A one-dimensional mixture of three Bose gases and one Fermi gas with contact repulsion

Spinless particles fill an infinite line, with ħ = 1, total density 1 and pair potentials λc δ(x − x′). We bound the ground-state energy per particle, E, at λ = 0.05, 0.1, 1 and 10.

Species | Density | Mass | c with A | c with B | c with C | c with D
A (boson) | 0.2 | 1 | 4 | 1 | 3 | 4
B (boson) | 0.1 | 0.5 | 1 | 4 | 3 | 0
C (boson) | 0.6 | 2 | 3 | 3 | 8 | 1
D (fermion) | 0.1 | 2 | 4 | 0 | 1 | –

Bounds on E and e(γ) are rounded outwards (lower ones down, upper ones up). Gaps come from the printed numbers.

A Lieb–Liniger gas of density n, inverse mass μ and coupling g has the energy density μn³e(γ)/2, with γ = g/(μn). Here e rises from γ at weak coupling to π²/3, and is enclosed from its integral equation, at the unrounded γ. The lowest state of any symmetry is bosonic, so this is a lower bound for any set of species that share μ and g. Split H into such pieces, where the μ's of those that hold a species add to at most its 1/mass, and the g's of those that hold a pair to at most its λc. The pieces' energies add to a lower bound. Like fermions never meet, so their coupling counts as ∞.

λ | Piece | n | μ | g | γ | e(γ) ≥ | Energy
0.05 | ABC | 0.9 | 0.082 | 0.05 | 0.678 | 0.4701 | 0.01405
0.05 | ACD | 0.9 | 0.082 | 0.05 | 0.678 | 0.4701 | 0.01405
0.05 | AC | 0.8 | 0.07 | 0.05 | 0.893 | 0.5855 | 0.01049
0.05 | AD | 0.3 | 0.2 | 0.05 | 0.833 | 0.5547 | 0.00150
0.05 | BC | 0.7 | 0.12 | 0.1 | 1.19 | 0.7290 | 0.01500
0.05 | B | 0.1 | 1.798 | 0.05 | 0.278 | 0.2208 | 0.00020
0.05 | C | 0.6 | 0.146 | 0.15 | 1.71 | 0.9458 | 0.01491
0.05 | D | 0.1 | 0.218 | ∞ | ∞ | 3.289 | 0.00036
So E ≥ 0.0705. Unused coupling: AD 0.1.
0.1 | ABC | 0.9 | 0.089 | 0.1 | 1.25 | 0.7551 | 0.02450
0.1 | ACD | 0.9 | 0.083 | 0.1 | 1.34 | 0.7946 | 0.02404
0.1 | AC | 0.8 | 0.073 | 0.1 | 1.71 | 0.9458 | 0.01768
0.1 | AD | 0.3 | 0.4 | 0.1 | 0.833 | 0.5547 | 0.00300
0.1 | BC | 0.7 | 0.12 | 0.2 | 2.38 | 1.175 | 0.02418
0.1 | B | 0.1 | 1.791 | 0.1 | 0.558 | 0.4012 | 0.00036
0.1 | C | 0.6 | 0.135 | 0.3 | 3.70 | 1.521 | 0.02218
0.1 | D | 0.1 | 0.017 | ∞ | ∞ | 3.289 | 0.00003
So E ≥ 0.1159. Unused coupling: AD 0.2.
1 | ABC | 0.9 | 0.16 | 1 | 6.94 | 2.036 | 0.1187
1 | ACD | 0.9 | 0.15 | 1 | 7.41 | 2.086 | 0.1141
1 | AC | 0.8 | 0.1 | 1 | 12.5 | 2.461 | 0.0630
1 | AD | 0.3 | 0.348 | 0.83 | 7.95 | 2.141 | 0.0101
1 | BC | 0.7 | 0.085 | 2 | 33.6 | 2.932 | 0.0427
1 | A | 0.2 | 0.242 | 0.17 | 3.51 | 1.478 | 0.0014
1 | B | 0.1 | 1.755 | 1 | 5.70 | 1.876 | 0.0016
1 | C | 0.6 | 0.005 | 3 | 1000 | 3.276 | 0.0018
1 | D | 0.1 | 0.002 | ∞ | ∞ | 3.289 | 3×10⁻⁶
So E ≥ 0.353. Unused coupling: AD 2.17.
10 | ABC | 0.9 | 0.25 | 9.2 | 40.9 | 2.990 | 0.2725
10 | ACD | 0.9 | 0.25 | 10 | 44.4 | 3.013 | 0.2746
10 | AB | 0.3 | 0.25 | 0.79 | 10.5 | 2.347 | 0.0079
10 | AD | 0.3 | 0.25 | 20.01 | 267 | 3.241 | 0.0109
10 | B | 0.1 | 1.5 | 30.01 | 200 | 3.225 | 0.0024
So E ≥ 0.568. Unused coupling: AB 0.01, AC 10.8, AD 9.99, BC 20.8, CC 60.8.

From above, a group of species shares one Lieb–Liniger wavefunction, with μ averaged over its particles and g over its pairs. Groups that overlap are independent, and add the mean field λc n n′ for each two of their species. Separate domains divide the line; n is then the density inside one, and its energy is weighted by its share.

λ | Group | Domain (share) | n | μ | g | γ | e(γ) ≤ | Energy
0.05 | A | 1 (1) | 0.2 | 1 | 0.2 | 1.00 | 0.6393 | 0.00256
0.05 | B | 1 (1) | 0.1 | 2 | 0.2 | 1.00 | 0.6393 | 0.00064
0.05 | C | 1 (1) | 0.6 | 0.5 | 0.4 | 1.33 | 0.7925 | 0.04280
0.05 | D | 1 (1) | 0.1 | 0.5 | ∞ | ∞ | 3.290 | 0.00082
Mean field adds 0.03500, so E ≤ 0.0819.
0.1 | A | 1 (1) | 0.2 | 1 | 0.4 | 2.00 | 1.051 | 0.00420
0.1 | B | 1 (1) | 0.1 | 2 | 0.4 | 2.00 | 1.051 | 0.00105
0.1 | C | 1 (1) | 0.6 | 0.5 | 0.8 | 2.67 | 1.261 | 0.06809
0.1 | D | 1 (1) | 0.1 | 0.5 | ∞ | ∞ | 3.290 | 0.00082
Mean field adds 0.07000, so E ≤ 0.1442.
1 | A | 1 (0.29) | 20/29 | 1 | 4 | 5.80 | 1.891 | 0.0899
1 | B | 1 (0.29) | 10/29 | 2 | 4 | 5.80 | 1.891 | 0.0225
1 | C | 2 (0.71) | 60/71 | 0.5 | 8 | 18.9 | 2.698 | 0.2890
1 | D | 2 (0.71) | 10/71 | 0.5 | ∞ | ∞ | 3.290 | 0.0016
Mean field adds 0.1535, so E ≤ 0.557.
10 | A | 1 (0.24) | 5/6 | 1 | 40 | 48.0 | 3.0325 | 0.2106
10 | B | 2 (0.16) | 0.625 | 2 | 40 | 32.0 | 2.9158 | 0.1139
10 | D | 2 (0.16) | 0.625 | 0.5 | ∞ | ∞ | 3.2899 | 0.0321
10 | C | 3 (0.6) | 1 | 0.5 | 80 | 160 | 3.2092 | 0.4814
So E ≤ 0.838.

Method | λ = 0.05 | λ = 0.1 | λ = 1 | λ = 10
E ≥, pieces of one species (0.03 s per λ) | 0.0468 | 0.0741 | 0.168 | 0.191
E ≥, pieces of up to two species (0.09 s) | 0.0690 | 0.1125 | 0.305 | 0.423
E ≥, pieces of up to three species (0.1 s) | 0.0705 | 0.1159 | 0.353 | 0.568
E ≥, pieces of up to four species (0.1 s) | 0.0705 | 0.1159 | 0.353 | 0.568
E ≤, all independent | 0.0819 | 0.1442 | 0.869 | 7.192
E ≤, one group | 1.2338 | 1.2338 | 1.234 | 1.234
E ≤, all apart | 0.1397 | 0.2268 | 0.735 | 1.069
E ≤, best grouping | 0.0819 | 0.1442 | 0.557 | 0.838
best gap/upper bound | 14% | 20% | 37% | 32%